Certified correlations of a spin-(½, 1, 3/2, ½) Heisenberg branched chain with four sites and one pendant spin per cell

Each cell n ∈ ℤ has spins aₙ, bₙ, cₙ and dₙ of lengths ½, 1, 3/2 and ½ (ħ = 1), and

H = Σₙ [aₙ·bₙ + aₙ·cₙ + cₙ·aₙ₊₁ + 0.75 bₙ·dₙ].

Bound the mean of O = bₙ·dₙ, averaged over n, in every ground state, and then other correlations.

Bounds, including those on probabilities, are rounded outwards (lower ones down, upper ones up). Widths and probabilities come from the printed bounds.

The spectrum of O runs from −1 to 0.5. A matrix-product state of bond dimension χ = 48 has energy at most U = −3.1289 per cell. A ground state of H is a trial state for H + tΣₙO, so if that operator's energy is at least L(t), then t⟨O⟩ ≥ L(t) − U.

For t = −0.5, that operator is the sum of the translates of

K = a₂·b₂ + a₂·c₂ + c₁·a₂ + 0.25 b₂·d₂.

The cluster also holds d₁, which this operator leaves free but the sectors count. The lowest sectors of K begin at −2.6921 for total spin 5/2, −2.6921 for 7/2 and −2.379 for 9/2. So ⟨O⟩ ≤ (−2.693 + 3.1289)/(−0.5) ≤ −0.871.

Averaged over translations, any state's density matrix on the consecutive sites a₁, b₁, c₁, d₁, a₂, b₂, c₂, d₂ (written a₁…d₂) has equal marginals on its first and last four spins. Minimizing the energy over all such matrices, at round values of t picked with hindsight from the optimization below, gives:

t | L(t) | ⟨O⟩
−1 | −2.614 | ≤ −0.514
−0.5 | −2.684 | ≤ −0.889
−0.2 | −2.9581 | ≤ −0.854
1 | −4.131 | ≥ −1.003
2 | −5.124 | ≥ −0.998
5 | −8.117 | ≥ −0.998

With t optimized for each side, and shown rounded, the interval closes as follows. Each row rests on separate certificates, which are not printed. At infinite t, H drops out, which leaves a bound on O alone, such as an end of its spectrum. Widths are fractions of the operator's spectral range.

best cluster tried of each length, by L(0) | L(0) | best t (lower, upper) | ⟨O⟩ | width | time
a₁…a₂ | −3.644 | ∞, −0.75 | −1 to −0.228 | 51% | 0.07 s
c₁…d₂ | −3.157 | 5.4, −0.477 | −0.999 to −0.873 | 8.4% | 0.2 s
b₁…d₂ | −3.150 | 3.1, −0.446 | −0.998 to −0.890 | 7.2% | 0.3 s
a₁…d₂ | −3.150 | 2.9, −0.44 | −0.998 to −0.891 | 7.1% | 0.9 s

Without any U, a₁…d₂ allows −1 to 0.5; with U = −2.37499 (χ = 1), −1 to 0.156; with U = −2.839 (χ = 2), −1 to −0.463.

The same method bounds other means. The last two columns, from the density matrix that gives L(0) and from the trial state, are uncertified.

operator | spectral range | proved on a₁…d₂ | width | at L(0) | trial state
aₙ·bₙ | 1.5 | −0.653 to −0.448 | 14% | −0.554 | −0.563
aₙ·cₙ | 2 | −1.033 to −0.826 | 10% | −0.938 | −0.921
bₙ·dₙ | 1.5 | −0.998 to −0.891 | 7.1% | −0.964 | −0.965
bₙ·cₙ | 4 | 1.008 to 1.359 | 8.8% | 1.208 | 1.198
(bₙ·cₙ)² | 5.25 | 2.023 to 2.203 | 3.4% | 2.118 | 2.113
cₙ·dₙ | 2 | −0.705 to −0.280 | 21% | −0.499 | −0.487
dₙ·aₙ₊₁ | 1 | 0.066 to 0.183 | 12% | 0.132 | 0.119
dₙ·bₙ₊₁ | 1.5 | −0.472 to −0.027 | 30% | −0.251 | −0.216
aₙ·dₙ | 1 | 0.139 to 0.225 | 8.6% | 0.189 | 0.190

These averages over n have consequences. The spins aₙ and bₙ add up to ½ with mean probability 63.2 to 76.9%. The spins aₙ and cₙ are entangled for at least some n, as −0.826 < −0.75, the limit for separable states. The spins bₙ and dₙ are entangled for at least some n, as −0.891 < −0.5.